Building the Kantorovich potential of four dipoles on 9 sites of a kagome lattice

A finite lattice model has four dipoles, at most one per site. Along two unit vectors at 60°, the sites are A (2,0), B (3,0), C (1,1), D (3,1), E (0,2), F (1,2), G (3,2), H (1,3), J (3,3):

    A B
   C   D
  E F   G
     H   J

The dipolar pair energy 200/r³ is rounded to w = 200, 38, 25, 11, 7, 5, 4 at squared distances r² = 1, 3, 4, 7, 9, 12, 13. The mean occupations are ρ = A 0.35, B 0.25, C 0.7, D 0.25, E 0.95, F 0.7, G 0.2, H 0.4, J 0.2. A plan is a mixture of configurations (lists of occupied sites) with these means, and V is the least mean repulsion of any plan. No quantum state with these occupations has less.

The pair energies are
    B   C   D   E   F   G   H   J
A 200 200  38  25  38  11  11   4
B      38 200  11  25  25  11   7
C          25 200 200  11  25   5
D              11  38 200  25  25
E                 200   7  38   4
F                      25 200  11
G                          38 200
H                              25

Given any potential u on the sites, call a configuration's repulsion minus its sum of u its net energy. If c is the lowest of the 126 net energies, averaging gives V ≥ c + Σ u_i ρ_i. Start from the Hartree potential Σ_{j≠i} w_ij ρ_j, rounded: u = A 257, B 185, C 429, D 173, E 312, F 446, G 147, H 219, J 74. The lowest is BCFG, with c = 324 − 185 − 429 − 446 − 147 = −883, so V ≥ −883 + 1220.15 = 337.15.

If every lowest configuration has at most k dipoles in a set S, but ρ(S) > k, raising u on S by δ gains δ(ρ(S) − k), until a fuller configuration ties. Each step scans many sets for an S with a large gain. It lists the configurations that are lowest, then one that ties with them soonest and its present net energy.
1. S = CEF has ρ = 2.35 but gets 2 from BCFG. BCEF has 3 there, at 674 − 185 − 429 − 312 − 446 = −698, so δ = 185. Now u = (257, 185, 614, 173, 497, 631, 147, 219, 74), c = −1253, V ≥ 401.9.
2. S = ACEHJ has ρ = 2.6 but gets at most 2 from BCEF, BCFG. CEFJ has 3 there, at 620 − 614 − 497 − 631 − 74 = −1196, so δ = 57. Now u = (314, 185, 671, 173, 554, 631, 147, 276, 131), c = −1367, V ≥ 436.1.
3. S = FH has ρ = 1.1 but gets 1 from BCEF, CEFJ. CEFH has 2 there, at 863 − 671 − 554 − 631 − 276 = −1269, so δ = 98. Now u = (314, 185, 671, 173, 554, 729, 147, 374, 131), c = −1465, V ≥ 445.9.
4. S = ADG has ρ = 0.8 but gets none from BCEF, CEFH, CEFJ. AEFH has 1 there, at 512 − 314 − 554 − 729 − 374 = −1459, so δ = 6. Now u = (320, 185, 671, 179, 554, 729, 153, 374, 131), c = −1465, V ≥ 450.7.
5. S = ABDGJ has ρ = 1.25 but gets at most 1 from AEFH, BCEF, CEFH, CEFJ. AEFJ has 2 there, at 282 − 320 − 554 − 729 − 131 = −1452, so δ = 13. Now u = (333, 198, 671, 192, 554, 729, 166, 374, 144), c = −1478, V ≥ 453.95.
6. S = AC has ρ = 1.05 but gets 1 from AEFH, AEFJ, BCEF, CEFJ. ACEH has 2 there, at 499 − 333 − 671 − 554 − 374 = −1433, so δ = 45. Now u = (378, 198, 716, 192, 554, 729, 166, 374, 144), c = −1523, V ≥ 456.2.
7. S = D has ρ = 0.25 but gets none from ACEH, ACFH, AEFH, AEFJ, BCEF, CEFJ. CDEF has 1 there, at 674 − 716 − 192 − 554 − 729 = −1517, so δ = 6. Now u = (378, 198, 716, 198, 554, 729, 166, 374, 144), c = −1523, V ≥ 457.7.
8. S = BDGHJ has ρ = 1.3 but gets 1 from ACEH, ACFH, AEFH, AEFJ, BCEF, CDEF, CEFJ. BCEH has 2 there, at 323 − 198 − 716 − 554 − 374 = −1519, so δ = 4. Now u = (378, 202, 716, 202, 554, 729, 170, 378, 148), c = −1527, V ≥ 458.9.
9. S = G has ρ = 0.2 but gets none from ACEH, ACFH, AEFH, AEFJ, BCEF, BCEH, CDEF, CEFJ. CEFG has 1 there, at 643 − 716 − 554 − 729 − 170 = −1526, so δ = 1. Now u = (378, 202, 716, 202, 554, 729, 171, 378, 148), c = −1527, V ≥ 459.1.
10. S = ABDG has ρ = 1.05 but gets at most 1 from ACEH, ACFH, AEFH, AEFJ, BCEF, BCEH, CDEF, CEFG, CEFJ. AEFG has 2 there, at 306 − 378 − 554 − 729 − 171 = −1526, so δ = 1. Now u = (379, 203, 716, 203, 554, 729, 172, 378, 148), c = −1528, V ≥ 459.15.
11. S = DGHJ has ρ = 1.05 but gets at most 1 from ACEH, ACFH, AEFG, AEFH, AEFJ, BCEF, BCEH, CDEF, CEFG. CDEH has 2 there, at 324 − 716 − 203 − 554 − 378 = −1527, so δ = 1. Now u = (379, 203, 716, 204, 554, 729, 173, 379, 149), c = −1529, V ≥ 459.2.

The lowest configurations can now be mixed into ρ, and such a plan attains the bound:
probability | configuration | repulsion | sum of u
0.25 | BCEH | 38 + 11 + 11 + 200 + 25 + 38 = 323 | 1852
0.2 | AEFJ | 25 + 38 + 4 + 200 + 4 + 11 = 282 | 1811
0.2 | CDEF | 25 + 200 + 200 + 11 + 38 + 200 = 674 | 2203
0.15 | CEFG | 200 + 200 + 11 + 200 + 7 + 25 = 643 | 2172
0.05 | ACFH | 200 + 38 + 11 + 200 + 25 + 200 = 674 | 2203
0.05 | AEFG | 25 + 38 + 11 + 200 + 7 + 25 = 306 | 1835
0.05 | AEFH | 25 + 38 + 11 + 200 + 38 + 200 = 512 | 2041
0.05 | CDEH | 25 + 200 + 25 + 11 + 25 + 38 = 324 | 1853
Hence V = 0.25·323 + 0.2·282 + 0.2·674 + 0.15·643 + 0.05·674 + 0.05·306 + 0.05·512 + 0.05·324 = 459.2, which is 150.91 below the mean field, Σ_{i<j} w_ij ρ_i ρ_j ≈ 610.11. Relative to that 150.91, the gap was 81% initially, 8.8% after step 3, 2.0% after step 6, 0.066% after step 9 and 0.033% after step 10.

An error in the potential leaves the bound valid, at this price:
change | a lowest configuration | change in c | change in Σ u_i ρ_i | loss
u_E + 5 | ACEH | −5 | 4.75 | 0.25
u_E − 5 | ACFH | 0 | −4.75 | 4.75
u_F + 5 | ACFH | −5 | 3.5 | 1.5
u_F − 5 | ACEH | 0 | −3.5 | 3.5
u_A + 5 | ACEH | −5 | 1.75 | 3.25
u_A − 5 | BCEH | 0 | −1.75 | 1.75
u_D + 5 | CDEF | −5 | 1.25 | 3.75
u_D − 5 | ACEH | 0 | −1.25 | 1.25